Raising a lower bound a few operators at a time: the valence electrons of arsine with its As–H4 bond stretched to 2.00 Å

Arsine (AsH₃, SMILES [AsH3]), with its As–H4 bond stretched from 1.50 to 2.00 Å. Bond lengths in Å: As–H2, As–H3 1.50. We keep 8 electrons in 7 localized RHF/def2-SVP orbitals, and freeze the other 28. Filled in the mean field: 1 = σ(As–H2), 2 = σ(As–H3), 3 = sp(As), 4 = σ(As–H4). Empty: 5 = σ*(As–H4), 6 = σ*(As–H2), 7 = σ*(As–H3).

Let a_p and b_p remove an up and a down electron from orbital p, and E_pq = a_p†a_q + b_p†b_q. Then H = Σ h_pq E_pq + ½ Σ (pq|rs) (E_pq E_rs − δ_qr E_ps) is defined by these rounded integrals, with h_pq = h_qp and (pq|rs) = (qp|rs) = (rs|pq). Any others are set to zero. That can drop small repulsion integrals, apart from their mean field, which we add to h. With that and the rounding, this H is only a model of the active space. Energies are in millihartree.
h11 = −2910, h22 = −2910, h33 = −2783, h44 = −2521, h55 = −2285, h66 = −2281, h77 = −2281, h12 = −116, h13 = −155, h14 = −63, h15 = −36, h16 = −146, h17 = −73, h23 = −155, h24 = −63, h25 = −36, h26 = −73, h27 = −146, h34 = −109, h35 = −87, h36 = −97, h37 = −97, h45 = −252, h46 = −46, h47 = −46, h56 = −13, h57 = −13, h67 = 1
(11|11) = 578, (11|22) = 306, (11|33) = 309, (11|44) = 272, (11|55) = 287, (11|66) = 489, (11|77) = 306, (22|22) = 578, (22|33) = 309, (22|44) = 272, (22|55) = 287, (22|66) = 306, (22|77) = 489, (33|33) = 489, (33|44) = 282, (33|55) = 319, (33|66) = 336, (33|77) = 336, (44|44) = 465, (44|55) = 423, (44|66) = 272, (44|77) = 272, (55|55) = 422, (55|66) = 287, (55|77) = 287, (66|66) = 464, (66|77) = 307, (77|77) = 464
(12|12) = 10, (13|13) = 16, (14|14) = 9, (15|15) = 12, (16|16) = 120, (17|17) = 13, (23|23) = 16, (24|24) = 9, (25|25) = 12, (26|26) = 13, (27|27) = 120, (34|34) = 20, (35|35) = 41, (36|36) = 41, (37|37) = 41, (45|45) = 127, (46|46) = 10, (47|47) = 10, (56|56) = 13, (57|57) = 13, (67|67) = 14
(11|12) = 15, (11|13) = 27, (11|16) = −84, (11|17) = 14, (11|26) = 25, (11|27) = 40, (11|36) = 59, (11|45) = 55, (11|46) = 18, (11|56) = 11, (11|67) = 19, (22|12) = 15, (22|16) = 40, (22|17) = 25, (22|23) = 27, (22|26) = 14, (22|27) = −84, (22|37) = 59, (22|45) = 55, (22|47) = 18, (22|57) = 11, (22|67) = 19, (33|13) = 8, (33|16) = 61, (33|23) = 8, (33|27) = 61, (33|36) = −10, (33|37) = −10, (33|45) = 76, (33|56) = −11, (33|57) = −11, (33|67) = −15, (44|14) = 14, (44|15) = 18, (44|16) = 30, (44|24) = 14, (44|25) = 18, (44|27) = 30, (44|34) = 27, (44|35) = 43, (44|45) = −74, (44|46) = 9, (44|47) = 9, (44|56) = 15, (44|57) = 15, (55|13) = 9, (55|15) = 11, (55|16) = 36, (55|23) = 9, (55|25) = 11, (55|27) = 36, (55|34) = 15, (55|35) = 26, (55|45) = −58, (55|56) = 8, (55|57) = 8, (66|13) = 13, (66|16) = −71, (66|26) = 16, (66|27) = 41, (66|36) = 35, (66|45) = 55, (66|46) = 12, (66|67) = 10, (77|16) = 41, (77|17) = 16, (77|23) = 13, (77|27) = −71, (77|37) = 35, (77|45) = 55, (77|47) = 12, (77|67) = 10
(12|17) = 10, (12|26) = 10, (12|67) = 9, (13|16) = 12, (13|36) = 22, (13|37) = −9, (14|15) = 9, (14|56) = 8, (15|35) = 9, (15|46) = 8, (15|56) = 11, (16|27) = 12, (16|36) = −12, (16|45) = 15, (17|26) = 9, (17|37) = 8, (17|67) = 11, (23|27) = 12, (23|36) = −9, (23|37) = 22, (24|25) = 9, (24|57) = 8, (25|35) = 9, (25|47) = 8, (25|57) = 11, (26|36) = 8, (26|67) = 11, (27|37) = −12, (27|45) = 15, (34|35) = 27, (35|36) = −9, (35|37) = −9, (35|45) = −8, (35|56) = 8, (35|57) = 8, (36|37) = −14, (46|56) = 10, (47|57) = 10

E₀ is the lowest energy of this finite-basis H for 8 electrons with total spin 0. ⟨H⟩ is linear in the moments γ_pq = ⟨E_pq⟩ and Γ(pq|rs) = ⟨E_pq E_rs⟩ − δ_qr γ_ps, the spin-free one- and two-electron reduced density matrices (RDMs). As H is real, we can take the state to be real, with γ_pq = γ_qp and Γ(pq|rs) = Γ(rs|pq) = Γ(qp|sr). Minimizing ⟨H⟩ over all values of the moments that meet a chosen set of necessary conditions is a semidefinite program, and gives a lower bound (the variational 2-RDM method, or bootstrap).

Our operators are the excitations E_pq, the triplet excitations M_pq = √6 b_p†a_q, the singlet pairs S_pq = b_q a_p + b_p a_q, the triplet pairs T_pq = √6 a_q a_p, the hole pairs S† and T†, and c_p = √2 a_p and c†. The square roots only clear fractions. Averaging a state over all directions of its spin leaves γ and Γ unchanged, so we always do so, for trial states too. Then γ and Γ determine the averages of our operators' products. Normal ordering gives
⟨S_pq†S_rs⟩ = Γ(pr|qs) + Γ(ps|qr)
⟨T_pq†T_rs⟩ = Γ(pr|qs) − Γ(ps|qr)
For holes, add 2δ_pq w_rs + 2δ_rs w_pq − δ_ps w_rq − δ_rq w_ps to each Γ(pq|rs), where w = δ − γ.

The N-representability conditions that we impose are:
- Sum rules, two for the number of electrons and one for the total spin: Σ γ_pp = 8, Σ_r Γ(pq|rr) = 7γ_pq and Σ_r Γ(pr|rq) = −2γ_pq.
- Box bounds: 0 ≤ γ_pp ≤ 2, 0 ≤ Γ(pp|qq) ≤ 4, and any other γ is within ±1 and Γ within ±2.
- ⟨A†A⟩ ≥ 0 for each single operator A above.
- The square O†O has ⟨O†O⟩ ≥ 0 for every real combination O of the operators in a chosen basis, so that their moment matrix ⟨A†B⟩ is positive semidefinite. It has a block for each type of operator, and the constant 1 counts as type E. Complete blocks give the P (S, T), Q (S†, T†) and G (E, M) conditions.

This H is small enough to diagonalize, so we do that first. To make a trial state, we take the main kets of the exact lowest state, and optimize and round their amplitudes. This trial state, which we don't normalize, gives an upper bound. In its kets, pq creates the singlet pair a_p†b_q† + a_q†b_p†, and pp creates a_p†b_p†.
ψ = 100|11 22 33 44⟩ − 20|11 22 33 55⟩ − 10|11 33 44 77⟩ − 10|22 33 44 66⟩ − 4|11 22 44 55⟩ − 3|11 22 34 55⟩ − 3|11 22 44 66⟩ − 3|11 22 44 77⟩ − 2|11 23 44 77⟩ + 2|11 33 55 77⟩ − 2|13 22 44 66⟩ + 2|22 33 55 66⟩ + |11 22 35 44⟩ + |11 22 44 56⟩ + |11 22 44 57⟩ + |11 22 44 67⟩ − |11 24 33 55⟩ + |11 24 33 57⟩ − |12 33 44 66⟩ + |12 33 44 67⟩ − |12 33 44 77⟩ − |14 22 33 55⟩ + |14 22 33 56⟩ + |33 44 66 77⟩
Its energy is U ≈ −13355.400, and its correlation energy, counted from its first ket, is 57. The orbitals hold 1.98, 1.98, 1.99, 1.92, 0.08, 0.02 and 0.02 electrons, each rounded separately. By the gap we mean U minus the lower bound, and by a gain or loss a rise or fall of the lower bound. We also solve with complete blocks beforehand, and use that bound and E₀ to judge our progress and decide when to stop.

We start from 99 operators, and add 3 by a quick search that, after each solve, takes the candidate with the highest estimated gain per operator. That gives this basis:
Complete blocks: E, M
Block S†: S33†, S44†, S55†
The bound is then −13384.37.

At each step we look for single operators or small groups that would rule out the current minimizer, and shortlist them, mainly by cheap estimates that use ψ. We try each candidate by solving again, and keep the one that raises the bound most per operator. Those that we show or work through are picked afterwards: the winner, and a sample that favours large gains and violations. Choices are made before rounding, and ties or very near ties are broken arbitrarily. Gains, losses and computed bounds follow from the rounded gaps, so a very small gain or loss shows as zero. Moments, matrix entries, weights and other diagnostics are each rounded from unrounded values, so they can disagree in the last digits, or show as zero when small. Numbers are computed in floating point unless they are called proved. Proved bounds are rounded outwards, and the windows between them come from the printed numbers, as do percentages. By the minimizer we mean the optimal moments, taken near their analytic centre if they aren't unique.

The dual solution is a certificate: it writes ⟨H⟩ as the bound plus nonnegative terms, such as weighted squares. A term's slack is its value in ψ, so the slacks add up to the gap and show where the bound, or ψ, falls short. In a tight certificate, an operator's square can therefore have a large weight only if the operator nearly annihilates ψ. A certificate's split into squares isn't unique, so squares that we quote in different places can come from different splits. If a square averages to −v at the minimizer, forcing it up to zero should raise the bound by about kv²/2, where k is its stiffness. A new operator often gains more than that, since it allows other squares too. One extra solve gives the stiffness of every square: 1/k = gᵀ(∇²Φ)⁻¹g, where g is the gradient of that average with respect to the independent moments, and Φ = −μ Σ log det is the interior-point solver's barrier, summed over the blocks and scalar inequalities, at the central path's point with μ = gap/200.

Step 1. The gap is 28.97. We try 31 candidates, and show 7.
Terms with most slack, taking at most one from each block: the square of M36 − M37 + 0.44 M16 − 0.44 M27 + … with weight 16 has 2.7; the square of E11 + E22 + 0.8 E55 − 5.5 + … with weight 81 has 2.3.
The off-diagonal moments that lower the minimizer's energy most, relative to ψ, are Γ(16|16) = −0.28 (−0.20 in ψ; coefficient 120 in ⟨H⟩, counting every term with this moment), Γ(27|27) = −0.28 (−0.20 in ψ; coefficient 120 in ⟨H⟩) and Γ(36|36) = −0.24 (−0.06 in ψ; coefficient 41 in ⟨H⟩).
add | lowest eigenvector of the enlarged matrix | eigenvalue −v | eigenvector's square in ψ | k | kv²/2 | gain
S11, S22, S66, S77 | 0.7 S66 + 0.7 S77 + 0.2 S11 + 0.2 S22 | −0.17 | 0.10 | 130 | 1.9 | 2.21
S11†, S22†, S66†, S77† | 0.5 S11† + 0.5 S22† + 0.5 S44† + 0.4 S33† + … | −0.55 | 0.21 | 50 | 7.6 | 14.00
S11†, S66† | 0.7 S11† + 0.6 S44† + 0.4 S33† + 0.2 S55† + … | −0.25 | 0.083 | 82 | 2.6 | 6.08
S11†, S66†, S77† | 0.6 S11† + 0.5 S44† + 0.5 S33† + 0.2 S55† + … | −0.39 | 0.18 | 68 | 5.2 | 10.08
S22†, S66†, S77† | 0.6 S22† + 0.5 S44† + 0.5 S33† + 0.2 S55† + … | −0.39 | 0.18 | 68 | 5.2 | 10.08
S77† | 0.7 S44† + 0.6 S33† + 0.2 S55† + 0.2 S77† | −0.10 | 0.082 | 340 | 1.7 | 2.26
T15†, T25†, T35† | 0.7 T35† + 0.5 T15† + 0.5 T25† | −0.015 | 0.014 | 930 | 0.10 | 0.19
We keep S11†, S22†, S66† and S77†. To see why S11† and S66† go together, note that S11†|22 33 44 66⟩ = S66†|11 22 33 44⟩. These kets have amplitudes −10 and 100 in ψ, so they cancel in S11† + 0.1 S66†. Its square averages to 0.00026 in ψ, against 0.039 for S11† alone. The new certificate has S66† in the square of S11† + 0.51 S33† + 0.21 S22† + 0.15 S66† + …, with weight 69, and its cross terms with S66† supply 43 of the coefficient 120 of Γ(16|16) in ⟨H⟩.

Step 2. The gap is 14.97. We try 28 candidates, and show 10.
Terms with most slack: the square of S33† + 0.98 S11† + 0.98 S22† + 0.74 S44† + … with weight 28 has 1.5; the square of E36 − E37 − 0.96 E56 + 0.96 E57 + … with weight 10 has 1.4; the square of M22 − 0.98 M36 + 0.98 M37 + 0.66 M77 + … with weight 13 has 1.4.
(a) The minimizer has Γ(15|35) = −0.09 (0.00 in ψ; coefficient 18 in ⟨H⟩) and Γ(11|33) = 3.902 (3.936 in ψ). For A = S13†, B = S44† and C = S55†,
⟨A†A⟩ = 2 − γ11 − γ33 + Γ(11|33) + Γ(13|31) = 0.01
⟨A†B⟩ = 2Γ(14|34) = −0.009, ⟨B†B⟩ = 4 − 4γ44 + 2Γ(44|44) = 0.18
⟨A†C⟩ = 2Γ(15|35) = −0.18, ⟨B†C⟩ = 2Γ(45|45) = −0.80, ⟨C†C⟩ = 4 − 4γ55 + 2Γ(55|55) = 3.76
So O = A + B + 0.3C has ⟨O†O⟩ = −0.078, against 0.041 in ψ.
Adding S13† would give the enlarged matrix the lowest eigenvalue −0.056, whose eigenvector's square has stiffness 360, which suggests a gain of 0.56. It gains 1.07.
(b) The minimizer has Γ(25|35) = −0.09 (0.00 in ψ; coefficient 18 in ⟨H⟩) and Γ(22|33) = 3.902 (3.936 in ψ). For A = S23†, B = S44† and C = S55†,
⟨A†A⟩ = 2 − γ22 − γ33 + Γ(22|33) + Γ(23|32) = 0.01
⟨A†B⟩ = 2Γ(24|34) = −0.009, ⟨B†B⟩ = 4 − 4γ44 + 2Γ(44|44) = 0.18
⟨A†C⟩ = 2Γ(25|35) = −0.18, ⟨B†C⟩ = 2Γ(45|45) = −0.80, ⟨C†C⟩ = 4 − 4γ55 + 2Γ(55|55) = 3.76
So O = A + B + 0.3C has ⟨O†O⟩ = −0.078, against 0.041 in ψ.
Adding S23† would give eigenvalue −0.056 and stiffness 360, so we expect 0.56. It gains 1.07.
Gains from other candidates: S11, S45 and S66 → 0.13; S45, S66 and S77 → 0.11; S16† → 0.08; S17† → 0.01; S24† → 0.09; S46† → 0.04; S47† → 0.04; T16†, T27† and T35† → 0.14.
We keep S13†, which puts a singlet pair into σ(As–H2) and sp(As). Since S13† puts an electron into the nearly full sp(As), it nearly annihilates ψ, and its square averages to only 0.0015 there. The new certificate has S13† in the square of S22† + 0.87 S33† + 0.52 S44† + 0.34 S13† + 0.18 S77† + …, with weight 43, and its cross terms with S13† supply 11 of the coefficient 16 of Γ(17|37) in ⟨H⟩.

Step 3. The gap is 13.90. We try 27 candidates, and show 10.
Off the diagonal, the energy is lowered most by γ45 = 0.019 (0.001 in ψ; coefficient −504 in ⟨H⟩), Γ(27|27) = −0.23 (−0.20 in ψ; coefficient 120 in ⟨H⟩), Γ(16|16) = −0.23 (−0.20 in ψ; coefficient 120 in ⟨H⟩) and Γ(44|45) = 0.023 (0.001 in ψ; coefficient −148 in ⟨H⟩).
The minimizer has Γ(14|15) = −0.017 (0.000 in ψ; coefficient 18 in ⟨H⟩) and γ55 = 0.109 (0.085 in ψ). For A = S45†, B = S11† and C = S66†,
⟨A†A⟩ = 2 − γ44 − γ55 + Γ(44|55) + Γ(45|54) = 0
⟨A†B⟩ = 2Γ(14|15) = −0.033, ⟨B†B⟩ = 4 − 4γ11 + 2Γ(11|11) = 0.06
⟨A†C⟩ = 2Γ(46|56) = −0.04, ⟨B†C⟩ = 2Γ(16|16) = −0.46, ⟨C†C⟩ = 4 − 4γ66 + 2Γ(66|66) = 3.92
So O = A + 0.9B + 0.1C has ⟨O†O⟩ = −0.062, against 0.0010 in ψ.
Adding S45† would give eigenvalue −0.062 and stiffness 220, so we expect 0.42. It gains 0.64.
Other candidates:
add | eigenvector | −v | in ψ | k | kv²/2 | gain
S22, S45, S77 | 0.7 S77 + 0.7 S45 + 0.09 S22 | −0.036 | 0.0079 | 210 | 0.14 | 0.14
S45, S66, S77 | 0.8 S45 + 0.4 S77 + 0.4 S66 | −0.026 | 0.020 | 230 | 0.08 | 0.10
S45, S77 | 0.9 S45 + 0.5 S77 | −0.012 | 0.017 | 270 | 0.02 | 0.03
S14† | 0.6 S44† − 0.5 S22† + 0.5 S14† − 0.3 S11† + … | −0.0023 | 0.0014 | 900 | <0.01 | 0.02
S23† | 0.7 S23† + 0.6 S44† + 0.3 S11† + 0.2 S33† + … | −0.054 | 0.017 | 340 | 0.50 | 0.93
S56† | 0.8 S33† + 0.4 S11† + 0.4 S44† − 0.07 S56† + … | −0.0076 | 0.019 | 3200 | 0.09 | 0.28
S57† | 0.7 S33† + 0.5 S22† + 0.3 S11† − 0.06 S57† + … | −0.0066 | 0.018 | 2800 | 0.06 | 0.24
S67† | 0.8 S33† + 0.4 S22† + 0.3 S11† − 0.09 S67† + … | −0.013 | 0.023 | 2300 | 0.19 | 0.52
T27†, T35† | 0.7 T35† − 0.7 T27† | −0.0089 | 0.010 | 690 | 0.03 | 0.05
We keep S23†, which puts a singlet pair into σ(As–H3) and sp(As). Since S23† puts an electron into the nearly full sp(As), it nearly annihilates ψ, and its square averages to only 0.0015 there. The new certificate has S23† in the square of S33† + 0.85 S11† + 0.61 S22† + 0.34 S23† + 0.2 S55† + …, with weight 41, and its cross terms with S23† supply 11 of the coefficient 18 of Γ(25|35) in ⟨H⟩.

Step 4. The gap is 12.97. We try 26 candidates, and show 9.
(a) The minimizer has Γ(14|15) = −0.017 (0.000 in ψ; coefficient 18 in ⟨H⟩) and γ55 = 0.108 (0.085 in ψ). For A = S45†, B = S11† and C = S66†,
⟨A†A⟩ = 2 − γ44 − γ55 + Γ(44|55) + Γ(45|54) = 0
⟨A†B⟩ = 2Γ(14|15) = −0.033, ⟨B†B⟩ = 4 − 4γ11 + 2Γ(11|11) = 0.06
⟨A†C⟩ = 2Γ(46|56) = −0.04, ⟨B†C⟩ = 2Γ(16|16) = −0.46, ⟨C†C⟩ = 4 − 4γ66 + 2Γ(66|66) = 3.92
So O = A + 0.9B + 0.1C has ⟨O†O⟩ = −0.062, against 0.0010 in ψ.
Adding S45† would give eigenvalue −0.070 and stiffness 220, so we expect 0.54. It gains 0.74.
(b) The minimizer has γ55 = 0.108 (0.085 in ψ) and γ77 = 0.037 (0.024 in ψ). For A = T35† and B = T27†,
⟨A†A⟩ = 6 − 3γ33 − 3γ55 + Γ(33|55) − Γ(35|53) = 0.000
⟨A†B⟩ = Γ(23|75) − Γ(25|73) = 0.010, ⟨B†B⟩ = 6 − 3γ22 − 3γ77 + Γ(22|77) − Γ(27|72) = 0.002
So O = A − 0.9B has ⟨O†O⟩ = −0.016, against 0.019 in ψ.
Adding T27† and T35† would give eigenvalue −0.0084 and stiffness 730, so we expect 0.03. They gain 0.05.
(c) The minimizer has Γ(47|57) = −0.021 (0.000 in ψ; coefficient 20 in ⟨H⟩), Γ(22|22) = 1.97, Γ(24|25) = −0.02, Γ(27|27) = −0.23, Γ(44|55) = 0.030, Γ(45|54) = −0.015 and Γ(77|77) = 0.033. For O = S45 + S77 + 0.1 S22,
⟨O†O⟩ = [Γ(44|55) + Γ(45|54)] + 2Γ(77|77) + 0.02Γ(22|22) + 4Γ(47|57) + 0.4Γ(24|25) + 0.4Γ(27|27) = 0.015 + 0.066 + 0.039 − 0.084 − 0.008 − 0.092 = −0.064, against 0.013 in ψ.
Adding S22, S45 and S77 would give eigenvalue −0.032 and stiffness 220, so we expect 0.11. They gain 0.12.
Gains from other candidates: S11, S45 and S66 → 0.12; S45, S66 and S77 → 0.10; S14† → 0.02; S16† → 0.14; S34† → 0.09; S57† → 0.38.
We keep S45†, which puts a singlet pair into σ(As–H4) and σ*(As–H4).

Step 5. The gap is 12.23. We try 24 candidates, and show 9.
Slack in each block or other part of the certificate, leaving out any that rounds to zero: single operators 0.1, E 5.7, M 4.6, S† 1.8.
The minimizer has Γ(44|44) = 1.909 (1.918 in ψ) and Γ(22|44) = 3.774 (3.801 in ψ). For A = S44†, B = S24†, C = S11† and D = S55†,
⟨A†A⟩ = 4 − 4γ44 + 2Γ(44|44) = 0.1661
⟨A†B⟩ = −2γ24 + 2Γ(24|44) = −0.0135, ⟨B†B⟩ = 2 − γ22 − γ44 + Γ(22|44) + Γ(24|42) = 0.0062
⟨A†C⟩ = 2Γ(14|14) = 0.0220, ⟨B†C⟩ = 2Γ(12|14) = 0.0002, ⟨C†C⟩ = 4 − 4γ11 + 2Γ(11|11) = 0.058
⟨A†D⟩ = 2Γ(45|45) = −0.7769, ⟨B†D⟩ = 2Γ(25|45) = 0.032, ⟨C†D⟩ = 2Γ(15|15) = −0.035, ⟨D†D⟩ = 4 − 4γ55 + 2Γ(55|55) = 3.780
So O = A + 0.8B − 0.3C + 0.2D has ⟨O†O⟩ = −0.0047, against 0.0054 in ψ.
Adding S24† would give eigenvalue −0.0040 and stiffness 1700, so we expect 0.01. It gains 0.04.
Other candidates:
add | eigenvector | −v | in ψ | k | kv²/2 | gain
S12† | 0.7 S12† + 0.7 S44† + 0.1 S55† + 0.1 S45† + … | −0.023 | 0.0038 | 200 | 0.05 | 0.07
S15† | 0.9 S22† − 0.3 S15† + 0.3 S33† − 0.1 S44† + … | −0.0029 | 0.0065 | 810 | <0.01 | 0.01
S16† | 0.7 S16† − 0.5 S44† + 0.4 S22† + 0.2 S45† + … | −0.013 | 0.0008 | 590 | 0.05 | 0.13
S35† | 0.7 S35† + 0.5 S11† + 0.5 S22† + 0.3 S33† + … | −0.0086 | 0.0073 | 850 | 0.03 | 0.10
S56†, S57†, S67† | 0.9 S33† + 0.2 S11† + 0.2 S22† + 0.1 S44† + … | −0.042 | 0.037 | 810 | 0.71 | 1.68
S57† | 0.8 S33† + 0.3 S11† + 0.3 S22† − 0.08 S57† + … | −0.011 | 0.021 | 1700 | 0.10 | 0.40
S57†, S67† | 0.9 S33† + 0.2 S11† + 0.2 S22† + 0.2 S44† + … | −0.028 | 0.030 | 1100 | 0.43 | 1.14
S67† | 0.9 S33† + 0.3 S11† + 0.3 S22† − 0.09 S67† + … | −0.015 | 0.023 | 2300 | 0.26 | 0.67
We keep S67†, which puts a singlet pair into σ*(As–H2) and σ*(As–H3).

Step 6. The gap is 11.56. We try 22 candidates, and show 7.
add | eigenvector | −v | in ψ | k | kv²/2 | gain
S12† | 0.7 S12† + 0.7 S44† − 0.2 S33† + 0.1 S55† + … | −0.026 | 0.0052 | 220 | 0.07 | 0.14
S24† | 0.6 S24† + 0.6 S44† − 0.4 S33† − 0.3 S22† + … | −0.0057 | 0.0032 | 1400 | 0.02 | 0.08
S27† | 0.7 S27† − 0.4 S44† + 0.4 S11† + 0.3 S33† + … | −0.013 | 0.0020 | 650 | 0.05 | 0.18
S56† | 0.9 S33† + 0.2 S22† + 0.2 S13† − 0.09 S56† + … | −0.013 | 0.020 | 1600 | 0.14 | 0.47
S56†, S57† | 0.9 S33† + 0.2 S11† + 0.2 S22† − 0.09 S56† + … | −0.027 | 0.027 | 1100 | 0.40 | 1.01
S57† | 0.9 S33† + 0.2 S11† + 0.2 S23† − 0.09 S57† + … | −0.013 | 0.020 | 1600 | 0.14 | 0.47
T16†, T27†, T45† | 0.7 T45† + 0.5 T16† + 0.5 T27† | −0.012 | 0.0017 | 520 | 0.04 | 0.08
We keep S56† and S57†.

Step 7. The gap is 10.55. We try 39 candidates, and show 13.
Terms with most slack: the square of S33† + 0.43 S11† + 0.43 S22† + 0.38 S44† + … with weight 73 has 1.7; the square of M16 + M27 − 0.89 M33 + 0.47 M45 + … with weight 32 has 0.9.
(a) The minimizer has Γ(14|64) = 0.005 (0.000 in ψ; coefficient 0 in ⟨H⟩) and γ66 = 0.035 (0.024 in ψ). For A = S16†, B = S44†, C = S33† and D = S55†,
⟨A†A⟩ = 2 − γ11 − γ66 + Γ(11|66) + Γ(16|61) = 0
⟨A†B⟩ = 2Γ(14|64) = 0.0102, ⟨B†B⟩ = 4 − 4γ44 + 2Γ(44|44) = 0.167
⟨A†C⟩ = 2Γ(13|63) = −0.010, ⟨B†C⟩ = 2Γ(34|34) = 0.039, ⟨C†C⟩ = 4 − 4γ33 + 2Γ(33|33) = 0.034
⟨A†D⟩ = 2Γ(15|65) = −0.007, ⟨B†D⟩ = 2Γ(45|45) = −0.776, ⟨C†D⟩ = 2Γ(35|35) = −0.14, ⟨D†D⟩ = 4 − 4γ55 + 2Γ(55|55) = 3.78
So O = A − 0.7B + 0.4C − 0.1D has ⟨O†O⟩ = −0.015, against 0.0046 in ψ.
Adding S16† would give eigenvalue −0.016 and stiffness 870, so we expect 0.11. It gains 0.24.
(b) The minimizer has γ77 = 0.035 (0.024 in ψ) and Γ(23|73) = −0.005 (0.000 in ψ; coefficient 44 in ⟨H⟩). For A = S27†, B = S33† and C = S44†,
⟨A†A⟩ = 2 − γ22 − γ77 + Γ(22|77) + Γ(27|72) = 0
⟨A†B⟩ = 2Γ(23|73) = −0.0102, ⟨B†B⟩ = 4 − 4γ33 + 2Γ(33|33) = 0.034
⟨A†C⟩ = 2Γ(24|74) = 0.010, ⟨B†C⟩ = 2Γ(34|34) = 0.039, ⟨C†C⟩ = 4 − 4γ44 + 2Γ(44|44) = 0.17
So O = A + 0.4B − 0.1C has ⟨O†O⟩ = −0.0061, against 0.0023 in ψ.
Adding S27† would give eigenvalue −0.016 and stiffness 870, so we expect 0.11. It gains 0.24.
Gains from other candidates: S45, S66 and S77 → 0.00; S12† → 0.10; S15† → 0.02; S25† → 0.02; S37† → 0.01; S47† → 0.01; T13†, T23† and T45† → 0.01; T16†, T17† and T45† → 0.05; T16† and T27† → 0.00; T16†, T27† and T45† → 0.09; T26† and T45† → 0.02.
We keep S16†, which puts a singlet pair into σ(As–H2) and σ*(As–H2).

Step 8. The gap is 10.31. We try 38 candidates, and show 11.
(a) The minimizer has γ55 = 0.101 (0.085 in ψ) and γ77 = 0.035 (0.024 in ψ). For A = T45†, B = T16† and C = T27†,
⟨A†A⟩ = 6 − 3γ44 − 3γ55 + Γ(44|55) − Γ(45|54) = 0
⟨A†B⟩ = Γ(14|65) − Γ(15|64) = −0.008, ⟨B†B⟩ = 6 − 3γ11 − 3γ66 + Γ(11|66) − Γ(16|61) = 0.003
⟨A†C⟩ = Γ(24|75) − Γ(25|74) = −0.008, ⟨B†C⟩ = Γ(12|67) − Γ(17|62) = −0.005, ⟨C†C⟩ = 6 − 3γ22 − 3γ77 + Γ(22|77) − Γ(27|72) = 0.002
So O = A + 0.8B + 0.8C has ⟨O†O⟩ = −0.029, against 0.0040 in ψ.
Adding T16†, T27† and T45† would give eigenvalue −0.012 and stiffness 560, so we expect 0.04. They gain 0.09.
(b) The minimizer has Γ(24|74) = 0.006 (0.000 in ψ; coefficient 0 in ⟨H⟩) and γ77 = 0.035 (0.024 in ψ). For A = S27†, B = S44†, C = S33† and D = S55†,
⟨A†A⟩ = 2 − γ22 − γ77 + Γ(22|77) + Γ(27|72) = 0
⟨A†B⟩ = 2Γ(24|74) = 0.0115, ⟨B†B⟩ = 4 − 4γ44 + 2Γ(44|44) = 0.167
⟨A†C⟩ = 2Γ(23|73) = −0.011, ⟨B†C⟩ = 2Γ(34|34) = 0.038, ⟨C†C⟩ = 4 − 4γ33 + 2Γ(33|33) = 0.034
⟨A†D⟩ = 2Γ(25|75) = −0.007, ⟨B†D⟩ = 2Γ(45|45) = −0.776, ⟨C†D⟩ = 2Γ(35|35) = −0.14, ⟨D†D⟩ = 4 − 4γ55 + 2Γ(55|55) = 3.78
So O = A − 0.7B + 0.4C − 0.1D has ⟨O†O⟩ = −0.017, against 0.0046 in ψ.
Adding S27† would give eigenvalue −0.017 and stiffness 910, so we expect 0.13. It gains 0.28.
Gains from other candidates: S45, S67 and S77 → 0.00; S12† → 0.10; S14† → 0.09; S36† → 0.01; S46† → 0.03; T16†, T23† and T45† → 0.05; T16† and T34† → 0.01; T34† and T45† → 0.03; T35† and T45† → 0.01.
We keep S27†, which puts a singlet pair into σ(As–H3) and σ*(As–H3).

Step 9. The gap is 10.03. We try 37 candidates, and show 5.
Off the diagonal, the energy is lowered most by γ45 = 0.013 (0.001 in ψ; coefficient −504 in ⟨H⟩), Γ(16|16) = −0.226 (−0.196 in ψ; coefficient 120 in ⟨H⟩) and Γ(27|27) = −0.226 (−0.196 in ψ; coefficient 120 in ⟨H⟩).
Gains from some candidates: S14† → 0.10; S17† → 0.03; S24† → 0.10; S34† → 0.13; T16†, T27† and T45† → 0.07.
A larger group can help where its members can't. So when progress is slow, we may also add many of a block's operators at once, and repeatedly drop those that the certificate needs least. Of the groups along the way that are small enough for one step (never over 14) and keep over 15% of the gain that the pruning starts with, we take the one that gains most per operator. Blocks that are hardly violated or lack fewer than four operators are left out. A dash means that the operators added gain too little to be worth pruning, or that pruning left no such group.
block | lowest eigenvalue if complete | missing operators | gain from all | group left by pruning | its gain | per operator
S | −0.082 | 28 | 1.19 | S11, S13, S16, S22, S23, S27, S33, S44, S45, S55, S66, S77 | 0.88 | 0.073
S† | −0.025 | 13 | 0.82 | S14†, S24†, S34† | 0.37 | 0.12
T† | −0.022 | 21 | 0.46 | T14†, T16†, T24†, T27†, T34†, T45† | 0.21 | 0.035
We keep S34†, which puts a singlet pair into sp(As) and σ(As–H4).

With 13 operators added, the bound is −13365.30 and the gap is 9.90. We stop here, after trying two more steps and undoing them, because they gain little per operator. The first one's best candidate, S14† and S24†, found by adding many operators at once and pruning them, would gain 0.24, which is only 0.12 per operator.

To judge what completing one block would gain, we can add up kv²/2 over the negative eigenvectors that it would have at the last minimizer:
block | lowest eigenvalue | Σ kv²/2 | gain
S | −0.080 | 0.44 | 1.16
S† | −0.026 | 0.30 | 0.69
T | 0.0003 | 0 | 0.00
T† | −0.021 | 0.11 | 0.42
Completing every block, which gives all of P, Q and G, would leave a gap of 7.53. Adding the T1 and T2 conditions as well, ⟨O†O + OO†⟩ ≥ 0 for every cubic O, would leave 2.147.

The sum-of-squares certificate for the conditions that we chose, rounded to rational numbers and verified in exact arithmetic, proves E₀ ≥ −13365.30. These are some of its main squares:
weight | operator | slack
127 | E11 + 0.94 E66 − 0.4 E13 − 1.69 + … | 0.5
126 | E22 + 0.94 E77 − 0.4 E23 − 1.83 + … | 0.5
85 | E45 − 0.69 E44 − 0.64 E55 + 1.36 + … | 0.3
79 | M16 − 0.5 M33 − 0.35 M22 − 0.35 M77 + … | 0.5
43 | E44 + 0.91 E55 + 0.57 E34 − 2.01 + … | 0.6
39 | M45 + 0.46 M55 + 0.38 M44 − 0.26 M34 + … | 0.3
The sum E11 + E66 counts the electrons in σ(As–H2) and σ*(As–H2) together, and that number fluctuates much less than its parts: its variance is 0.0050 in ψ, against 0.041 for E11 alone.

With the trial state, we have proved −13365.30 ≤ E₀ ≤ −13355.40, a window of 9.90, or 17% of ψ's correlation energy. Our earlier diagonalization gave E₀ ≈ −13357.49, so the lower bound is off by 7.81 and the upper by 2.09.